A Jastrow factor for the transverse-field Ising model on a tree of six sites

Each site has a spin ½ with Pauli matrices X, Y, Z, and a string is a product of these. Enclose the lowest eigenvalue E₀ of
  (a) H = Z₁Z₂ + Z₂Z₃ + Z₂Z₄ + Z₄Z₅ + Z₄Z₆ − 4X₁ − 4X₂ − 4X₃ − 4X₄ − 4X₅ − 4X₆
  (b) H = Z₁Z₂ + Z₂Z₃ − 3Z₂Z₄ + Z₄Z₅ + Z₄Z₆ − X₁ − X₂ − X₃ − X₄ − X₅ − X₆

Bounds are rounded outwards (lower ones down, upper ones up). Percentages come from the rounded numbers as printed.

(a) Call a bond broken if its ZZ term is positive, and let ψ be the product of a factor x for each broken bond. No off-diagonal element of H is positive, so the least value of Hψ/ψ is a lower bound (Barta). Flipping a spin multiplies ψ by x for each of its bonds that breaks, and by 1/x for each that heals. Divide the size of each ZZ coupling into shares for its first and second site. Then Hψ/ψ is a sum over sites of a field term, the coefficient of X times those factors, and a bond term, the shares of the broken bonds minus those of the others. Each site can be minimized separately. Take
bond | x | shares of its two sites
1–2 | 7/8 | 1/2, 1/2
2–3 | 7/8 | 1/2, 1/2
2–4 | 7/8 | 1/2, 1/2
4–5 | 7/8 | 1/2, 1/2
4–6 | 7/8 | 1/2, 1/2
Each line names a site's bonds, and gives its field term plus its bond term for every pattern, in binary order with 1 for broken (00, 01, 10, 11 for two bonds):
  sites 1 (1–2), 3 (2–3), 5 (4–5) and 6 (4–6), x = (7/8), shares (1/2): −7/2 − 1/2, −32/7 + 1/2; least −57/14
  sites 2 (1–2, 2–3, 2–4) and 4 (2–4, 4–5, 4–6), x = (7/8, 7/8, 7/8), shares (1/2, 1/2, 1/2): −343/128 − 3/2, −7/2 − 1/2, −7/2 − 1/2, −32/7 + 1/2, −7/2 − 1/2, −32/7 + 1/2, −32/7 + 1/2, −2048/343 + 3/2; least −3067/686
So E₀ ≥ −57/14 − 3067/686 − 57/14 − 3067/686 − 57/14 − 57/14 = −8653/343 ≥ −25.2275.

For an upper bound, take these blocks side by side (unnormalized, with Z = 1 on ↑):
  5|↑↑↑⟩ + 6|↑↑↓⟩ + 7|↑↓↑⟩ + 6|↑↓↓⟩ + 6|↓↑↑⟩ + 7|↓↑↓⟩ + 6|↓↓↑⟩ + 5|↓↓↓⟩ on sites 1, 2 and 3, with ⟨X₁⟩ = ⟨X₃⟩ = 72/73, ⟨X₂⟩ = 71/73, ⟨Z₂⟩ = 0, ⟨Z₁Z₂⟩ = ⟨Z₂Z₃⟩ = −12/73
  5|↑↑↑⟩ + 6|↑↑↓⟩ + 6|↑↓↑⟩ + 7|↑↓↓⟩ + 7|↓↑↑⟩ + 6|↓↑↓⟩ + 6|↓↓↑⟩ + 5|↓↓↓⟩ on sites 4, 5 and 6, with ⟨X₄⟩ = 71/73, ⟨Z₄⟩ = 0, ⟨X₅⟩ = ⟨X₆⟩ = 72/73, ⟨Z₄Z₅⟩ = ⟨Z₄Z₆⟩ = −12/73
A term's mean is the product of its parts' means in the blocks. This gives ⟨H⟩ = −12/73 − 12/73 − 12/73 − 12/73 − 4·(72/73) − 4·(71/73) − 4·(72/73) − 4·(71/73) − 4·(72/73) − 4·(72/73) = −1768/73 ≤ −24.2191.

Hence −25.2275 ≤ E₀ ≤ −24.2191, a gap of 4.2% of the trial energy's depth below the spectrum's mean (at 0). Numerically (uncertified) E₀ ≈ −24.3142, so the lower bound has 91% of the slack.

(b) Take
bond | x | shares of its two sites
1–2 | 3/5 | 3/4, 1/4
2–3 | 3/5 | 1/2, 1/2
2–4 | 3/5 | 3/2, 3/2
4–5 | 3/5 | 1/4, 3/4
4–6 | 3/5 | 1/2, 1/2
The site terms are
  sites 1 (1–2) and 5 (4–5), x = (3/5), shares (3/4): −3/5 − 3/4, −5/3 + 3/4; least −27/20
  site 2 (1–2, 2–3, 2–4), x = (3/5, 3/5, 3/5), shares (1/4, 1/2, 3/2): −27/125 − 9/4, −3/5 + 3/4, −3/5 − 5/4, −5/3 + 7/4, −3/5 − 7/4, −5/3 + 5/4, −5/3 − 3/4, −125/27 + 9/4; least −1233/500
  sites 3 (2–3) and 6 (4–6), x = (3/5), shares (1/2): −3/5 − 1/2, −5/3 + 1/2; least −7/6
  site 4 (2–4, 4–5, 4–6), x = (3/5, 3/5, 3/5), shares (3/2, 1/4, 1/2): −27/125 − 9/4, −3/5 − 5/4, −3/5 − 7/4, −5/3 − 3/4, −3/5 + 3/4, −5/3 + 7/4, −5/3 + 5/4, −125/27 + 9/4; least −1233/500
So E₀ ≥ −27/20 − 1233/500 − 7/6 − 1233/500 − 27/20 − 7/6 = −3737/375 ≥ −9.9654.

For an upper bound, take these blocks side by side:
  |↑⟩ + 2|↓⟩ on site 1, with ⟨X₁⟩ = 4/5, ⟨Z₁⟩ = −3/5
  7|↑↑⟩ + |↑↓⟩ + |↓↑⟩ on sites 2 and 4, with ⟨X₂⟩ = ⟨X₄⟩ = 14/51, ⟨Z₂⟩ = ⟨Z₄⟩ = 49/51, ⟨Z₂Z₄⟩ = 47/51
  |↑⟩ + 2|↓⟩ on site 3, with ⟨X₃⟩ = 4/5, ⟨Z₃⟩ = −3/5
  |↑⟩ + 2|↓⟩ on site 5, with ⟨X₅⟩ = 4/5, ⟨Z₅⟩ = −3/5
  |↑⟩ + 2|↓⟩ on site 6, with ⟨X₆⟩ = 4/5, ⟨Z₆⟩ = −3/5
This gives ⟨H⟩ = (−3/5)·(49/51) + (49/51)·(−3/5) − 3·(47/51) + (49/51)·(−3/5) + (49/51)·(−3/5) − 4/5 − 14/51 − 4/5 − 14/51 − 4/5 − 4/5 = −2249/255 ≤ −8.8196.

Hence −9.9654 ≤ E₀ ≤ −8.8196, a gap of 13% of the trial energy's depth below the spectrum's mean (at 0). Numerically E₀ ≈ −8.9811, so the lower bound has 86% of the slack.